Onsager's bound for 56 fermions with four internal states around a charge 56

In atomic units and in the continuum, 56 fermions of unit mass, each with four internal states, around a fixed charge 56 have H = Σ (pᵢ²/2 − 56/rᵢ) + Σ 1/rᵢⱼ, with 1540 pairs. Bound the lowest energy E.

Final and intermediate bounds are rounded outwards (lower ones down, upper ones up), with their coefficients rounded in the safe direction. Gaps and percentages come from the printed numbers.

1. Bare shells. The repulsion is positive and can be dropped. The levels −1568/n², with 4n² places each, fill as 4, 16, 36, so E ≥ −1568·(4 + 16/4 + 36/9) ≥ −18820.

2. Screened shells. Let v = δ/(e^(δr) − 1). Lowering the centrifugal 1/r² to v² + δv makes −56v solvable (Eckart), with levels −(56/n − nδ/2)²/2 for all ℓ < n. Once n²δ ≥ 112 a level counts as 0, which is higher. Their filled sum is at least
S = −2(56 − δ/2)² − 8(28 − δ)² − 18(56/3 − 3δ/2)² = −18816 + 1568δ − 49δ².
A cloud with potential Q(1/r − v) turns p²/2 − 56/r into Q/56 of the screened operator plus 1 − Q/56 of the bare one, and each is filled separately.

3. One kernel for everything. The kernel w = 1/r − v has a positive Fourier transform (Mathieu's inequality), and w(0) = δ/2. So the w-energy of 56 unit charges and a central −Q, self-energies included, isn't negative: Σ 1/rᵢⱼ ≥ QΣ w(rᵢ) − (56 + Q²)δ/4. Here and below, the rows show the best Q from a scan of integers, and a few others.
Q = 28: E ≥ (1/2)S − (1/2)·18820 − (56/4 + 784/4)δ ≥ −18820 + 574δ − 24.5δ², at least −15460 for δ = 12.
Q = 38: E ≥ (19/28)S − (9/28)·18820 − (56/4 + 1444/4)δ ≥ −18820 + 689δ − 33.25δ², at least −15260 for δ = 10.
Q = 56: E ≥ S − (56/4 + 3136/4)δ ≥ −18820 + 770δ − 49δ², at least −15800 for δ = 7.9.

4. Onsager's inequality. The kernel (1 − e^(−μr))/r < 1/r is positive definite, and completing its square about a potential u(r)/r with u(0) = 0 gives Σ 1/rᵢⱼ ≥ Σ u(rᵢ)/rᵢ − ½∫(u′² + u″²/μ²)dr − 28μ. For u = Q(1 − rv) the integral term is Q²(δ + δ³/(5μ²))(15 − π²)/36, and (15 − π²)/36 < 1/7. The best μ/δ is near (Q²/490)^(1/3).
Q = 28, μ = 1.2δ: E ≥ (1/2)S − (1/2)·18820 − (784/7 + 784/(35·1.2²) + 56·1.2/2)δ ≥ −18820 + 622.8δ − 24.5δ², at least −14870 for δ = 13.
Q = 42, μ = 1.5δ: E ≥ (3/4)S − (1/4)·18820 − (1764/7 + 1764/(35·1.5²) + 56·1.5/2)δ ≥ −18820 + 859.6δ − 36.75δ², at least −13800 for δ = 12.
Q = 56, μ = 1.9δ: E ≥ S − (3136/7 + 3136/(35·1.9²) + 56·1.9/2)δ ≥ −18820 + 1041δ − 49δ², at least −13300 for δ = 11.

5. A trial state. For this bound, take the filling 1s⁴ 2p¹² 2s⁴ 3d²⁰ 3s⁴ 3p¹², which needn't be the atom's own. Average over determinants and drop exchange. By Newton's theorem each pair repels by at most ⟨1/r⟩ of its later member, so each subshell sees a point charge Z* and can be hydrogenic. Within a nodeless one there is a further factor 1 − C(4n, 2n)/16ⁿ, at most 5/8 for 1s, 0.73 for 2p and 0.78 for 3d. Some combination of hydrogenic 2p and 3p is orthogonal to the 2p already chosen, and serves as 3p with energy at most −Z*²/18; likewise for 2s and 3s.
1s⁴: Z* = 56 − 1.5·5/8 = 55.0625, energy −4·55.0625²/2 ≤ −6063
2p¹²: Z* = 56 − 4 − 5.5·0.73 = 47.985, energy −12·47.985²/8 ≤ −3453
2s⁴: Z* = 56 − 16 − 1.5 = 38.5, energy −4·38.5²/8 ≤ −741
3d²⁰: Z* = 56 − 20 − 9.5·0.78 = 28.59, energy −20·28.59²/18 ≤ −908
3s⁴: Z* = 56 − 40 − 1.5 = 14.5, energy −4·14.5²/18 ≤ −46
3p¹²: Z* = 56 − 44 − 5.5 = 6.5, energy −12·6.5²/18 ≤ −28
The sum is −11239, and rounding up, E ≤ −11230.

Result: −13300 ≤ E ≤ −11230. Relative to the trial state's total binding, 11230, the gaps are 67.6% (no repulsion), 35.9% (Onsager, one kernel) and 18.4% (Onsager). Screening with Q = 56 closes 72.7% of the first gap.

Uncertified slack: at Q = 56 and δ = 11 the true one-particle levels are 1s⁴ −1275, 2s⁴ −145, 2p¹² −135, 3s⁴ −2.3, with 32 left near zero. They sum to about −7309, against S ≈ −7497, so step 2 loses 188. A numerical mean field with exchange gives −11811, which is 581 below the trial bound. That leaves 1301 of the gap 2070 to Onsager's step and that estimate's own error.

Second case. 56 fermions of unit mass, each with four internal states, around a fixed charge 61 have H = Σ (pᵢ²/2 − 61/rᵢ) + Σ 1/rᵢⱼ, with 1540 pairs.

1. Bare shells. The levels −3721/(2n²), with 4n² places each, fill as 4, 16, 36, so E ≥ −(3721/2)·(4 + 16/4 + 36/9) ≥ −22330.

2. Screened shells. Their filled sum is at least
S = −2(61 − δ/2)² − 8(61/2 − δ)² − 18(61/3 − 3δ/2)² = −22326 + 1708δ − 49δ².

3. Onsager's inequality. The kernel (1 − e^(−μr))/r < 1/r is positive definite, and completing its square about a potential u(r)/r with u(0) = 0 gives Σ 1/rᵢⱼ ≥ Σ u(rᵢ)/rᵢ − ½∫(u′² + u″²/μ²)dr − 28μ. The best μ/δ is near (Q²/490)^(1/3).
Q = 28, μ = 1.2δ: E ≥ (28/61)S − (33/61)·22330 − (784/7 + 784/(35·1.2²) + 56·1.2/2)δ ≥ −22330 + 622.8δ − 22.50δ², at least −18030 for δ = 14.
Q = 42, μ = 1.5δ: E ≥ (42/61)S − (19/61)·22330 − (1764/7 + 1764/(35·1.5²) + 56·1.5/2)δ ≥ −22330 + 859.6δ − 33.74δ², at least −16860 for δ = 13.
Q = 56, μ = 1.9δ: E ≥ (56/61)S − (5/61)·22330 − (3136/7 + 3136/(35·1.9²) + 56·1.9/2)δ ≥ −22330 + 1041δ − 44.99δ², at least −16320 for δ = 12.
Q = 61, μ = 2δ: E ≥ S − (3721/7 + 3721/(35·2²) + 56·2/2)δ ≥ −22330 + 1093δ − 49δ², at least −16240 for δ = 11.

4. A trial state.
1s⁴: Z* = 61 − 1.5·5/8 = 60.0625, energy −4·60.0625²/2 ≤ −7215
2p¹²: Z* = 61 − 4 − 5.5·0.73 = 52.985, energy −12·52.985²/8 ≤ −4211
2s⁴: Z* = 61 − 16 − 1.5 = 43.5, energy −4·43.5²/8 ≤ −946
3d²⁰: Z* = 61 − 20 − 9.5·0.78 = 33.59, energy −20·33.59²/18 ≤ −1253
3s⁴: Z* = 61 − 40 − 1.5 = 19.5, energy −4·19.5²/18 ≤ −84
3p¹²: Z* = 61 − 44 − 5.5 = 11.5, energy −12·11.5²/18 ≤ −88
The sum is −13797, and rounding up, E ≤ −13790.

Result: −16240 ≤ E ≤ −13790. Relative to the trial state's total binding, 13790, the gaps are 61.9% (no repulsion) and 17.8% (Onsager). Screening with Q = 61 closes 71.3% of the first gap.

Uncertified slack: at Q = 61 and δ = 11 the true one-particle levels are 1s⁴ −1540, 2s⁴ −190, 2p¹² −181, 3s⁴ −7.3, 3p¹² −1.7, with 20 left near zero. They sum to about −9142, against S ≈ −9467, so step 2 loses 325. A numerical mean field with exchange gives −14505, which is 715 below the trial bound. That leaves 1410 of the gap 2450 to Onsager's step and that estimate's own error.